Closing an energy window from both sides: 6 electrons in 6 orbitals of the molecule C=C(F)OCO with its C1–C2 bond stretched to 2.30 Å

The molecule C₃H₅FO₂ (SMILES C=C(F)OCO, with its heavy atoms numbered from the left), with its C1–C2 bond stretched from 1.32 to 2.30 Å. Bond lengths in Å: C2–O4 1.34. We keep 6 electrons in 6 localized RHF/6-31G orbitals, and freeze the other 42. Filled in the mean field: 1 = σ(C2–O4), 2 = σ(C1–C2), 3 = p(C1). Empty: 4 = p(C2), 5 = σ*(C1–C2), 6 = σ*(C2–O4).

H = Σ h_pq E_pq + ½ Σ (pq|rs)(E_pq E_rs − δ_qr E_ps), where E_pq = a_p†a_q + b_p†b_q, and a and b annihilate up and down electrons. Our bounds are for this finite model, defined by these rounded integrals, with h_pq = h_qp, (pq|rs) = (qp|rs) = (rs|pq) and all others zero. Repulsion integrals under 6 were replaced by their mean field. All energies are in millihartree.
h11 = −3189, h22 = −2604, h33 = −1742, h44 = −2236, h55 = −1920, h66 = −2003, h12 = −168, h13 = −1, h15 = −4, h16 = −101, h25 = 133, h26 = −37, h34 = −136, h46 = 6, h56 = 31
(11|11) = 840, (11|22) = 402, (11|33) = 195, (11|44) = 488, (11|55) = 241, (11|66) = 717, (22|22) = 626, (22|33) = 300, (22|44) = 494, (22|55) = 396, (22|66) = 448, (33|33) = 498, (33|44) = 246, (33|55) = 484, (33|66) = 206, (44|44) = 534, (44|55) = 301, (44|66) = 513, (55|55) = 602, (55|66) = 261, (66|66) = 682
(12|12) = 12, (14|14) = 20, (16|16) = 181, (23|23) = 12, (24|24) = 65, (25|25) = 77, (26|26) = 32, (34|34) = 37, (35|35) = 29, (45|45) = 12, (46|46) = 37, (56|56) = 7
(11|12) = 17, (11|15) = 30, (11|16) = −94, (11|25) = −77, (11|26) = 52, (11|34) = 64, (11|56) = −15, (22|12) = 7, (22|16) = 85, (22|25) = −101, (22|26) = −30, (22|34) = 49, (22|56) = 14, (33|15) = −16, (33|16) = 20, (33|25) = 66, (33|26) = −11, (33|34) = −71, (44|12) = 16, (44|15) = 8, (44|16) = 63, (44|25) = −93, (44|26) = 7, (44|34) = 66, (44|56) = 6, (55|12) = −6, (55|15) = −20, (55|16) = 34, (55|25) = 70, (55|26) = −18, (55|34) = −54, (55|56) = 7, (66|12) = 12, (66|15) = 25, (66|16) = −30, (66|25) = −91, (66|26) = 30, (66|34) = 68
(12|16) = 15, (12|25) = −6, (12|26) = 15, (14|24) = 18, (14|45) = −6, (14|46) = 18, (15|16) = −10, (15|25) = −8, (15|34) = 6, (16|25) = −26, (16|26) = −13, (16|34) = 12, (16|56) = 16, (23|24) = 20, (23|35) = 11, (23|45) = −10, (23|46) = 6, (24|45) = −25, (24|46) = 24, (25|34) = −41, (26|56) = −12, (35|45) = −6, (36|46) = 7, (45|46) = −8

We want a narrow window on the energy E of the lowest singlet. Is the lower bound or the trial state more at fault? The variational 2-RDM (two-electron reduced density matrix) lower bound, or bootstrap, is a semidefinite program. Its unknowns are the one- and two-body moments (expectation values), and it minimizes ⟨H⟩ under conditions that the true state meets. The moments that it finds, the minimizer, need not be those of any state. They can be taken real, and averaged over spin rotations. We start with the sum rules ⟨N⟩ = 6, ⟨E_pq N⟩ = 6⟨E_pq⟩ and ⟨S²⟩ = 0, and with ⟨O†O⟩ ≥ 0 for every O that removes two electrons (the P condition), adds two (Q) or moves one (G). At each step we try further conditions, going on to larger ones, up to a limit, if none gains much. We shortlist them by their results, and from that list keep the cheapest that gains at least two thirds as much as the best. We then try some larger trial states, and take the smallest that would gain more than that condition did. As if full CI were out of reach, we allow at most 148 coefficients.

For orbital 1, say, n1 = E11, m1 = 2 − n1, S1 is its spin, and z1, s1 and d1 project on zero, single and double occupation. A configuration lists the number of electrons in each orbital. The upper bound comes from a cheap configuration-interaction (CI) trial state, here CI in the configurations 222000, 211110, 022002, 202200, 220020 and 202020, at −9607.310. Its main configurations, with their weights rounded down, are 222000 93.5%, 211110 3.2%, 220020 1.7%, 202200 0.75%, 022002 0.51%, 202020 0.16%. We start from the minimizer's likeliest configuration, and add others, now and later, in order of their gains in perturbation theory. Numbers are computed in floating point unless they are called proved. Proved bounds are rounded outwards. Unproved energies and gains can be off by 1 in their last digit, as we round them so that they add up. Working uses the printed numbers, an expectation value given without working uses the unrounded moments, and a 0 may be a small number rounded.

Step 1. P, Q and G give −9665.011, which leaves a gap of 57.701. We show a few of the moments, rounded, in units of 10⁻⁴. We mostly pick ones that differ a lot from the trial state's, or that a test below depends on.
moment | meaning | trial state | minimizer
n4 | electrons in p(C2) | 476 | 4675
m1m3 | holes in σ(C2–O4) times holes in p(C1) | 0 | 294
m1n6 | holes in σ(C2–O4) times electrons in σ*(C2–O4) | 205 | 346
S2·S4 | spin correlation of σ(C1–C2) and p(C2) | 56 | 464
S2·S5 | spin correlation of σ(C1–C2) and σ*(C1–C2) | −226 | −1305
S3·S4 | spin correlation of p(C1) and p(C2) | −226 | −2938
E52 | an electron from σ(C1–C2) to σ*(C1–C2) | 0 | 3741
Against the trial state, the minimizer changes the terms of H that move no electrons by +140.88. Among the others, it saves most on moving an electron from σ(C1–C2) to σ*(C1–C2) (−89.15), then an electron from p(C1) to p(C2) (−51.28).

Erdahl's T1 condition is ⟨O†O + OO†⟩ ≥ 0 for any sum O of products of three annihilators. The three-body terms cancel. T2 is like T1, but for products of a creator followed by two annihilators. The negative eigenvalues of the whole T1 matrix, over spin orbitals, add up to −3776 in those units, with most weight on products of the orbitals 146 (12%), 335 (10%), 235 (9%) and 244 (7%). Those of T2 add up to −17106, led by 4†35 (7%), 3†24 (5%), 4†25 (4%) and 3†25 (4%).

To find the numbered tests, we scan thousands of simple inequalities at the minimizer, and pick a few that it breaks, favouring short ones with a large estimated gain.

(1) An odd number of electrons in σ(C2–O4), p(C1) and σ*(C2–O4) leaves a net spin. With Y = m1 − m3 − n6 + 1 and T = S1 + S3 + S6, Y + 2Tz is odd, so its square is at least 1, and averaging over rotations gives 3Y² + 4T² ≥ 3.
⟨Y²⟩ = ⟨1 + 3 m1 − m3 − n6 + 2 z1 + 2 z3 + 2 d6 − 2 m1m3 − 2 m1n6 + 2 m3n6⟩ = 10000 + 3(267) − 4846 − 196 + 2(85) + 2(299) + 2(91) − 2(294) − 2(346) + 2(91) = 5611
⟨T²⟩ = ⟨¾ s1 + ¾ s3 + ¾ s6 + 2 S1·S3 + 2 S1·S6 + 2 S3·S6⟩ = ¾(97) + ¾(4248) + ¾(15) + 2(−5) + 2(−4) + 2(−21) = 3210
⟨3Y² + 4T² − 3⟩ = 3(5611) + 4(3210) − 30000 = −327, which is impossible. The trial state gives 0.

(2) W = 3 S2·S5 − 5 S2·S4 vanishes unless σ(C1–C2) has an unpaired electron. If only orbital 5 has one too, W ≥ −9/4, and if only 4 has, W ≥ −5/4. If both have, W is −½ in the quartet and −3 or 4 in the doublets. So W ≥ −3 s2.
⟨3 s2 + 3 S2·S5 − 5 S2·S4⟩ = 3(1974) + 3(−1305) − 5(464) = −313, which is impossible. The trial state gives 20.

T2′ extends T2 by letting each of its two squares add its own single annihilators, on any of the same orbitals, to O. Braces limit O to some orbitals. Three sets in braces give the orbitals for each of O's three factors. Doublet or quartet limits O to that spin. We can ask that a few orbitals have a positive reduced density matrix, with only the electron numbers and spins that the other orbitals can complete. Its higher moments are new unknowns, shared with any other condition on those orbitals.
A condition's cost is its number of Lagrange multipliers: one for an equation or inequality, and r(r + 1)/2 for each spin block with r rows, which makes 2034 for P, Q and G. Its least eigenvalue is that of its matrix at the current minimizer, in the moments' units, with a row for each distinct product of operators. Its gain is the rise in the bound when we add it and solve again. A density matrix has a row for each allowed state. Higher moments are chosen to make the least eigenvalue as large as possible, even where kept conditions share them.
To search for good orbitals for a type of condition, we estimate the gains of many choices, solve with up to three of the most promising, and list the best. Other candidates may just take the orbitals of a numbered test. In all we solve with 11 conditions, and list 7.
condition | cost | least eigenvalue | gain
(1) alone | 1 | – | 0.049
quartet T2 on {3,4,5} | 45 | −155 | 1.852
density matrix of {1,3,6} | 105 | −1.0 | 0.142
density matrix of {2,4,5} | 105 | −11 | 2.247
quartet T1 | 210 | −52 | 1.361
quartet T2 on {1,3,4,5,6}†{2,4,5}{3,4,5} | 465 | −209 | 4.835
T2′ on {2,3,4}†{2,4}{4,5} | 480 | −202 | 2.279
We keep quartet T2 on {1,3,4,5,6}†{2,4,5}{3,4,5}, and the gap falls to 52.866.

We can also lower the upper bound. The trial state has 7 coefficients, one for each spin-adapted configuration, and we try some with more.
trial state | coefficients | fall in energy
CI with no singly occupied orbital (DOCI) | 20 | −11.696
CI with at most two singly occupied orbitals | 110 | −9.531
multireference CISD (up to two electrons moved from 222000 or 211110) | 129 | 39.449
multireference CISD (up to two electrons moved from 222000, 211110 or 220020) | 137 | 39.553
We move to multireference CISD (up to two electrons moved from 222000 or 211110), at −9646.759, and the gap falls to 13.417.

Step 2. The unit is now 10⁻³.
moment | meaning | trial state | minimizer
d6 | σ*(C2–O4) doubly occupied | 4 | 9
m3 | holes in p(C1) | 447 | 503
n4 | electrons in p(C2) | 440 | 486
S2·S6 | spin correlation of σ(C1–C2) and σ*(C2–O4) | 0 | 3
E61² | a pair from σ(C2–O4) to σ*(C2–O4) | −105 | −171
With K = n4 + n5 + n6 electrons excited, ⟨K(K − 1)⟩/⟨K⟩ would be 1 for double excitations alone. It is 0.72 in the trial state and 0.84 in the minimizer, whose excitations come in larger bunches.

The negative eigenvalues of T1 add up to −235, led by 146 (14%), 235 (11%), 245 (8%) and 126 (7%). Those of T2 add up to −934, led by 3†16 (4%), 4†25 (4%), 3†25 (3%) and 1†14 (3%).

(3) The spin of σ(C1–C2) can couple to σ*(C2–O4) only while that holds one electron, and S2·S6 is −¾ in a singlet and ¼ in a triplet. So S2·S6 ≤ ¼ s6.
⟨¼ s6 − S2·S6⟩ = ¼(2) − 3 = −2.5, which is impossible. The trial state gives 0.6.

(4) The spin of σ*(C2–O4) can't pair fully with p(C1) and p(C2) at once. They have spin j ≤ 1, and its product with a spin ½ is at least −(j + 1)/2. So S6·(S3 + S4) ≥ −s6.
⟨s6 + S3·S6 + S4·S6⟩ = 2 + (−5) + (−1) = −4, which is impossible. The trial state gives 1.4.

We solve with 23 conditions, and list 9. From a long list like this one we also drop some at random, but never the best of all.
condition | cost | least eigenvalue | gain
density matrix of {2,6} | 15 | −1.3 | 0.227
(4) for every choice of orbitals | 60 | – | 0.176
density matrix of {3,4,6} | 105 | −0.15 | 0.178
T2′ on {2,3,4}†{2,4}{4,5} | 480 | −0.84 | 0.022
quartet T2 on {1,2,4,5}†{1,3,4,5}{2,3,4,5} | 820 | −9.5 | 2.451
T1 on {1,2,4,5,6} | 875 | −6.2 | 3.426
quartet T2 on {1,2,3,4,5} | 1275 | −11 | 3.023
density matrices of {1,2,4,6} and {1,2,5,6} | 1720 | −0.22 | 5.578
quartet T2 on {1,2,3,5}†{1,3,4,5,6}{2,3,4,5,6} | 1830 | −9.6 | 3.692
The last addition has cut the gain of T2′ on {2,3,4}†{2,4}{4,5} from 2.279 to 0.022. We keep the density matrices of {1,2,4,6} and {1,2,5,6}, and the gap falls to 7.839.

trial state | coefficients | fall in energy
the same CI with 021102, 012012 and 020202 added | 132 | 3.850
multireference CISD (up to two electrons moved from 222000, 221100 or 211110) | 133 | 3.094
the same CI with 021102, 012012, 020202, 020022, 002202, 002022, 010212 and 001122 added | 137 | 4.145
The condition gained more, so the trial state stays.

Step 3. The unit is now 10⁻⁴.
moment | meaning | trial state | minimizer
m3 | holes in p(C1) | 4471 | 5051
n4 | electrons in p(C2) | 4403 | 4908
S3·S4 | spin correlation of p(C1) and p(C2) | −2723 | −3039
E52 | an electron from σ(C1–C2) to σ*(C1–C2) | 3764 | 4040
E61² | a pair from σ(C2–O4) to σ*(C2–O4) | −1054 | −1505
Against the trial state, the minimizer changes the terms of H that move no electrons by +24.37. Among the others, it saves most on moving an electron from σ(C1–C2) to σ*(C1–C2) (−12.47), then a pair from σ(C2–O4) to σ*(C2–O4) (−8.16), then an electron from p(C1) to p(C2) (−6.73).

The negative eigenvalues of T1 add up to −937, led by 235 (12%), 245 (10%), 146 (8%) and 355 (7%). Those of T2 add up to −4000, led by 4†25 (6%), 5†24 (5%), 2†35 (5%) and 4†35 (4%).

We solve with 12 conditions, and list 5.
condition | cost | least eigenvalue | gain
T2 on {2,4,5}†{4,5}{2,3,5} | 681 | −60 | 0.310
quartet T2 on {2,3,4,5}†{1,3,4,5}{2,3,4,5} | 820 | −96 | 0.725
density matrix of {2,3,4,5} | 860 | −3.1 | 1.832
quartet T2 on {1,2,3,4,5} | 1275 | −98 | 0.884
quartet T2 on {1,2,3,5}†{1,3,4,5,6}{2,3,4,5,6} | 1830 | −82 | 0.723
We keep the density matrix of {2,3,4,5}, and the gap falls to 6.007.

trial state | coefficients | fall in energy
the same CI with 021102, 012012 and 020202 added | 132 | 3.850
multireference CISD (up to two electrons moved from 222000, 221100 or 211110) | 133 | 3.094
the same CI with 021102, 012012, 020202, 020022, 002202, 002022, 010212 and 001122 added | 137 | 4.145
We move to the same CI with 021102, 012012 and 020202 added, at −9650.609, and the gap falls to 2.157.

Step 4.
moment | meaning | trial state | minimizer
m3 | holes in p(C1) | 4922 | 4974
n5 | electrons in σ*(C1–C2) | 2531 | 2592
n6 | electrons in σ*(C2–O4) | 134 | 153
E52 | an electron from σ(C1–C2) to σ*(C1–C2) | 4030 | 4037
E61² | a pair from σ(C2–O4) to σ*(C2–O4) | −1453 | −1512

The negative eigenvalues of T1 add up to −723, led by 146 (12%), 235 (11%), 136 (10%) and 245 (10%). Those of T2 add up to −2654, led by 4†25 (5%), 3†16 (4%), 3†25 (4%) and 4†35 (4%).

We solve with 10 conditions, and list 4.
condition | cost | least eigenvalue | gain
density matrix of {1,2,4,5} | 860 | −0.56 | 0.861
T2 on {1,4,5}†{3,4,5}{2,3,4,5} | 1206 | −13 | 0.033
quartet T2 on {1,2,3,4,5} | 1275 | −30 | 0.236
T2′ on {1,2,3,4,5}†{2,3,4}{2,3,4,5} | 4120 | −26 | 0.213
We keep the density matrix of {1,2,4,5}, and the gap falls to 1.296.

trial state | coefficients | fall in energy
the same CI with 002022, 020022 and 001122 added | 135 | 0.201
the same CI with 002022, 020022, 001122, 010212, 000222, 002202, 120201 and 020211 added | 140 | 0.351
The condition gained more, so the trial state stays.

Step 5.
moment | meaning | trial state | minimizer
d5 | σ*(C1–C2) doubly occupied | 129 | 142
n5 | electrons in σ*(C1–C2) | 2531 | 2574
n6 | electrons in σ*(C2–O4) | 134 | 148
E52 | an electron from σ(C1–C2) to σ*(C1–C2) | 4030 | 4020
E61² | a pair from σ(C2–O4) to σ*(C2–O4) | −1453 | −1511
Against the trial state, the minimizer changes the terms of H that move no electrons by +2.81. Among the others, it saves most on moving a pair from σ(C2–O4) to σ*(C2–O4) (−1.05), then an electron from σ(C1–C2) to σ*(C1–C2) (−0.59), then a pair from σ(C1–C2) to σ*(C1–C2) (−0.38).

The negative eigenvalues of T1 add up to −654, led by 136 (15%), 245 (11%), 146 (9%) and 235 (9%). Those of T2 add up to −2203, led by 4†35 (5%), 6†36 (5%), 6†46 (4%) and 4†16 (4%).

We solve with 9 conditions, and list 5.
condition | cost | least eigenvalue | gain
quartet T1 | 210 | −27 | 0.150
density matrix of {2,4,5,6} | 860 | −0.97 | 0.343
quartet T2 on {1,2,3,4,5} | 1275 | −10 | 0.011
quartet T2 on {2,3,4,5,6} | 1275 | −27 | 0.196
T2′ on {4,6}†{2,3,4}{2,4,5,6} | 1446 | −15 | 0.065
We keep the density matrix of {2,4,5,6}, and the gap falls to 0.953.

trial state | coefficients | fall in energy
the same CI with 002022, 020022 and 001122 added | 135 | 0.201
the same CI with 002022, 020022, 001122, 010212, 000222, 002202, 120201 and 020211 added | 140 | 0.351
We move to the same CI with 002022, 020022, 001122, 010212, 000222, 002202, 120201 and 020211 added, at −9650.960, and the gap falls to 0.602.

We stop here, as the conditions' gains have become small next to their total so far.

These five additions cost 4765. Leaving out each addition in turn would lose 0.012, 2.625, 1.816, 0.552 and 0.343. For comparison, with the last trial state, P, Q and G would leave 2.984 with all of T1 at a cost of 2695, or 0.910 with all of T2′ at a cost of 30201.

For the conditions that we kept, the Lagrange multipliers write H as a constant plus terms with nonnegative expectation values (a sum-of-squares certificate, too long to print). Rounding them and the trial state, checking in exact arithmetic and rounding the result outwards proves −9651.563 ≤ E ≤ −9650.959.
Evaluating the certificate in the trial state shows where the remaining gap is, rounded so as to add up: 0.029 in P, 0.005 in Q, 0.295 in G, 0.042 in quartet T2 on {1,3,4,5,6}†{2,4,5}{3,4,5}, 0.081 in the density matrices of {1,2,4,6} and {1,2,5,6}, 0.110 in the density matrix of {2,3,4,5}, 0.014 in the density matrix of {1,2,4,5} and 0.026 in the density matrix of {2,4,5,6}. Full CI, which is affordable here, gives −9651.004, so 0.044 of the gap is the trial state's own error.